Three strictly correlated electrons in a dot of 15 squares

In the continuous plane, the density ρ is constant on unit squares, listed with their lowest corners: A (1,0) 0.1, B (2,0) 0.2, C (3,0) 0.3, D (0,1) 0.2, E (1,1) 0.1, F (2,1) 0.1, G (3,1) 0.3, H (4,1) 0.2, J (0,2) 0.3, K (1,2) 0.2, L (2,2) 0.1, M (3,2) 0.2, P (4,2) 0.3, Q (1,3) 0.3, R (3,3) 0.1. Pairs at distance d repel with w = 1/d. V is the least mean repulsion of any plan, a joint distribution of the 3 positions with density ρ.

Bounds on V are rounded outwards (lower ones down, upper ones up). Gaps come from the printed numbers.

With ∫rρ = (7.7, 5.8) and ∫r²ρ = 39.800, the mean d² of a pair is at most (39.800 − 92.93/3) ≈ 8.823, which would need a fixed centre of mass. As w is falling and convex in d², V ≥ 1.009.

A plan on cell centres becomes a continuous one, with the same distances, when all particles slide together across their cells. This one gives V ≤ 1.141:
probability | cells | d² | repulsion, rounded
0.1 | AGQ | 5, 9, 8 | 0.447 + 0.333 + 0.354 = 1.134
0.1 | BKP | 5, 8, 9 | 0.447 + 0.354 + 0.333 = 1.134
0.1 | BPQ | 8, 10, 10 | 0.354 + 0.316 + 0.316 = 0.986
0.2 | CJM | 13, 4, 9 | 0.277 + 0.500 + 0.333 = 1.110
0.1 | CKP | 8, 5, 9 | 0.354 + 0.447 + 0.333 = 1.134
0.1 | DGR | 9, 13, 4 | 0.333 + 0.277 + 0.500 = 1.110
0.1 | DHL | 16, 5, 5 | 0.250 + 0.447 + 0.447 = 1.144
0.1 | EGQ | 4, 4, 8 | 0.500 + 0.500 + 0.354 = 1.354
0.1 | FHJ | 4, 5, 17 | 0.500 + 0.447 + 0.243 = 1.190

For a lower bound, take any plan and round each coordinate up or down at random, independently and without bias, to a mesh of spacing h. That adds a variance of h²/6 on average, so if w″ ≤ κ the repulsion rises by at most κh²/6 for each pair and axis, or κh² in all. Lowering 1/d to (3c² − d²)/(2c³) for d < c makes κ = 2/c³. Whatever the plan, each cell's weight goes equally to its corners, giving node occupations m. So for any potential u on the nodes, the rounded plan costs at least the mesh bound, Σmu + min(repulsion − Σu), minimized over all their configurations. For h = 1 and c = 2.8, with an optimal u rounded:
y = 0, x = 1, 2, 3, 4: m = 0.025, 0.075, 0.125, 0.075; u = 0.031, 0.101, 0.113, 0.054
y = 1, x = 0, 1, 2, 3, 4, 5: m = 0.05, 0.1, 0.125, 0.225, 0.2, 0.05; u = 0.01, 0.15, 0.252, 0.275, 0.187, 0.034
y = 2, x = 0, 1, 2, 3, 4, 5: m = 0.125, 0.2, 0.125, 0.175, 0.25, 0.125; u = 0.041, 0.209, 0.312, 0.321, 0.224, 0.065
y = 3, x = 0, 1, 2, 3, 4, 5: m = 0.075, 0.2, 0.15, 0.1, 0.15, 0.075; u = 0, 0.15, 0.25, 0.242, 0.154, 0.021
y = 4, x = 1, 2, 3, 4: m = 0.075, 0.075, 0.025, 0.025; u = 0.029, 0.08, 0.08, 0.021
Rounded down, Σmu is 0.5078 and the minimum is 0.5099, with particles at (3, 0), (1, 3) and (4, 3).

Finer meshes, with upper bounds from sliding plans across cells of side h (the best of which stands for V in gap/V), give
h | nodes | c | mesh bound | κh², rounded up | V ≥ | V ≤ | gap/V | time
1 | 26 | 2.8 | 1.017 | 0.092 | 0.925 | 1.141 | 20% | 0.02 s
1/2 | 81 | 2.5 | 1.060 | 0.032 | 1.028 | 1.105 | 7.0% | 0.1 s
1/3 | 166 | 2.4 | 1.070 | 0.017 | 1.053 | 1.098 | 4.1% | 0.7 s
1/4 | 281 | 2.3 | 1.0775 | 0.0103 | 1.0672 | 1.0948 | 2.5% | 3 s

Averages over the finest plan (uncertified):
one electron in | the others' centre | nearest neighbour
A, around (1.5, 0.5) | (2.7, 2.6) | 2.6
B, around (2.5, 0.5) | (2.8, 2.6) | 2.4
C, around (3.5, 0.5) | (2.3, 2.4) | 2.3
D, around (0.5, 1.5) | (3.3, 2.1) | 2.7
E, around (1.5, 1.5) | (3.0, 2.5) | 2.4
F, around (2.5, 1.5) | (2.6, 2.4) | 2.3
G, around (3.5, 1.5) | (1.9, 2.3) | 2.4
H, around (4.5, 1.5) | (1.5, 2.2) | 2.4
J, around (0.5, 2.5) | (3.6, 1.6) | 2.7
K, around (1.5, 2.5) | (3.6, 1.5) | 2.6
L, around (2.5, 2.5) | (2.2, 1.4) | 2.3
M, around (3.5, 2.5) | (2.0, 1.4) | 2.3
P, around (4.5, 2.5) | (2.0, 1.7) | 2.4
Q, around (1.5, 3.5) | (2.8, 1.3) | 2.6
R, around (3.5, 3.5) | (2.2, 1.4) | 2.5